O(5) quantum rotors on the body-centred cubic lattice

Each site of the infinite body-centred cubic lattice has a unit vector n with 5 components, whose squared angular momentum L² has levels l(l + 3). A site has 8 neighbours.
H = ½ Σ L_i² − 6 Σ_⟨ij⟩ n_i·n_j.
Bound the ground-state energy per site, e.

Bounds are rounded outwards (lower ones down, upper ones up). Gaps come from the printed bounds.

Write the coupling as −24n·γn, where the matrix γ has 1/8 on bonds. Then −1 ≤ γ ≤ 1, and dropping L² gives e ≥ −24. Next give each bond the share |γ_ij| of its ends' kinetic energy. Its ground state is rotation invariant, and there it is |γ_ij| times the pendulum L² − 48 cos θ, with cos θ = n_i·n_j, which is tridiagonal on the zonal harmonics C_l, since cos θ C_l = ((l + 3)C_(l+1) + l C_(l−1))/(2l + 3). Its off-diagonal entries are negative, so putting any positive numbers in place of the C_l bounds it by the least ratio of a row's value to its C_l. Successive ratios C_l/C_(l−1) = 0.643, 0.52, 0.424, 0.349, 0.291, 0.25, 0.272, 1, 1, … give at least −30.92. The shares add up to ½ per site, so e ≥ −15.460.

Completing a square gives L_i² ≥ div F_i − F_i² for any tangent field F_i. For a matrix B = b(γ), let F_i be the part of (Bn)_i tangent to the sphere, and s = n_i·(Bn)_i. Then L_i² ≥ 4(B_ii − s) + s² − (Bn)_i², and s² − 4s ≥ −4. What is left of H is a quadratic form in unit vectors, which its extreme eigenvalue bounds, so
e ≥ 2 tr b − 2 − ½ max(b² + 48γ),
with the trace taken per site and the maximum over −1 ≤ γ ≤ 1. Closed walks give tr γ² = 8/8² = 1/8, tr γ⁴ = 216/8⁴ and tr γ⁶ = 8000/8⁶, while tr γ = tr γ³ = tr γ⁵ = 0.
b = 5.49 − 4.37γ has tr b = 5.49 and b² + 48γ = 30.1401 + 0.0174γ + 19.0969γ² ≤ 49.255, so e ≥ −15.648.
b = 6.9 − 3.94γ − 2.69γ² has tr b = 6.56375 and b² + 48γ = 47.61 − 6.372γ − 21.5984γ² + 21.1972γ³ + 7.2361γ⁴ ≤ 48.073, so e ≥ −12.909.
b = 6.93 − 3.47γ − 1.95γ² − 1.34γ³ has tr b = 6.68625 and b² + 48γ = 48.0249 − 0.0942γ − 14.9861γ² − 5.0394γ³ + 13.1021γ⁴ + 5.226γ⁵ + 1.7956γ⁶ ≤ 48.029, so e ≥ −12.642.
The spherical model's b = √(48 − 48γ) has tr b ≥ 6.7963 by Gauss quadrature, so e ≥ −12.408, which is the spin-wave energy less 2, but for rounding and the error of that quadrature.

From above, independent rotors with |ψ|² = exp(κ cos θ) have ⟨cos θ⟩ = m(κ) = I_(5/2)(κ)/I_(3/2)(κ) and energy ½κm − 24m². At κ = 12, m = 0.8409 and e ≤ −11.925. If |ψ|² is the distribution of the directions of correlated Gaussian vectors, the bound is only −10.316.

The table collects the lower bounds, by the degree of b. Gaps to −11.925 are relative to the best trial state's |e|, 11.925.
method | e ≥ | gap | seconds
single bonds | −15.460 | 30% | –
degree 1 | −15.648 | 31% | 0.005
degree 2 | −12.909 | 8.3% | 0.01
degree 3 | −12.642 | 6.0% | 0.01
degree 5 | −12.470 | 4.6% | 0.02
degree 8 | −12.421 | 4.2% | 0.05
square root | −12.408 | 4.1% | 0.1
So −12.408 ≤ e ≤ −11.925. Second-order perturbation theory gives −(4 × 36)/20 ≈ −7.200, above a trial state. Spin waves give −24 + 2 × 6.797 ≈ −10.41, above a trial state.

With N components, the coupling scaled as N(N − 1), and the better lower bound's gap relative to the size of the upper bound:
N | factor | e ≥ (bonds) | e ≥ (square root) | e ≤ | state | gap
2 | 0.1 | −1.660 | −1.451 | −1.364 | product | 6.4%
3 | 0.3 | −4.780 | −3.978 | −3.789 | product | 5.0%
9 | 3.6 | −54.68 | −42.82 | −41.39 | product | 3.5%
16 | 12 | −180.32 | −139.55 | −135.34 | product | 3.1%
32 | 49.6 | −741.20 | −568.62 | −553.58 | Gaussian | 2.7%